A relativistic kinetic energy with a linear-plus-quartic potential on the line

(a) A particle on the line has H = √(p² + M²) + V with M = 1 and V = x⁴/2 + 9|x| (ħ = c = 1). Enclose its lowest energy E₀.
(b) Enclose its lowest energy E₀ among odd states. The rest is as in (a).

Bounds are rounded outwards (lower ones down, upper ones up), and Kato's constant is rounded down. Gaps and percentages come from the rounded numbers as printed.

(a) As e^(−t|p|) preserves positivity, Barta's |p| ≥ (|p|φ)/φ holds for φ > 0. On the Poisson kernel b(b² + x²)^(−1), |p| acts as −∂/∂b. Take x > 0, since all terms are even. By Cauchy–Schwarz, √(p² + M²) ≥ k|p| + M√(1 − k²) for 0 ≤ k ≤ 1.

φ = (9/100 + x²)^(−1) gives |p| ≥ (3/10 − 10x²/3)/(9/100 + x²). With k = 4/5 and U = V + (4/5)((3/10 − 10x²/3)/(9/100 + x²)),
  (100x² + 9)(U − 133/50) = 50x⁶ + 9x⁴/2 + 900x³ − 1598x²/3 + 81x + 3/50 = (x − 3/10)²(50x⁴ + 30x³ + 18x² + 8140x/9 + 2/3) + 329x³/90 + 1157x²/150 ≥ 0
so E₀ ≥ 133/50 + 3/5 = 163/50 = 3.26.

Upper bound. The state ψ = e^(−a²x²/2) has ⟨H⟩ ≤ √(a²/2 + 1) + 3/(8a⁴) + 9/(√π·a), by concavity of the root. That is least near a = 2.85, and a = 3 gives E₀ ≤ √22/2 + 1/216 + 3/√π < 4.05.

So 3.26 ≤ E₀ ≤ 4.05, a gap of 29% of the height above M + min V (2.72). Numerically (uncertified) E₀ ≈ 3.717. On the same scale the lower bound misses it by 17%, and the upper by 12%.

(b) Writing ψ = xf(|x|) makes f a radial function in 3 dimensions, on which |p| acts as it does there. On the Poisson kernel b(b² + x²)^(−2), and on its integral over b, |p| acts as −∂/∂b.

Kato's inequality has the constant 2/π > 5/8 here, so |p| ≥ (5/8)/x. With k = 12/13 and U = V + (12/13)((5/8)/x),
  x(U − 9/2) = x⁵/2 + 9x² − 9x/2 + 15/26 = (351/40)(x − 10/39)² + x⁵/2 + 9x²/40 ≥ 0
so E₀ ≥ 9/2 + 5/13 = 127/26 > 4.88.

φ = (25/256 + x²)^(−1) gives |p| ≥ (5/8)/(25/256 + x²). With k = 24/25 and U = V + (24/25)((5/8)/(25/256 + x²)),
  (256x² + 25)(U − 35/6) = 128x⁶ + 25x⁴/2 + 2304x³ − 4480x²/3 + 225x + 233/30 = (x − 1/3)²(128x⁴ + 256x³/3 + 331x²/6 + 62945x/27 + 8867/162) + 199x/81 + 6142/3645 ≥ 0
so E₀ ≥ 35/6 + 7/25 = 917/150 > 6.11.

Upper bound. The state f = e^(−a²x²/2) has ⟨H⟩ ≤ √(3a²/2 + 1) + 15/(8a⁴) + 18/(√π·a), by concavity of the root. That is least near a = 2.97, and a = 3 gives E₀ ≤ √58/2 + 5/216 + 6/√π < 7.22.

So 6.11 ≤ E₀ ≤ 7.22, a gap of 19% of the height above M + min V (5.91). Numerically (uncertified) E₀ ≈ 6.905. On the same scale the lower bounds 4.88 and 6.11 miss it by 34% and 13%, and the upper by 5.3%.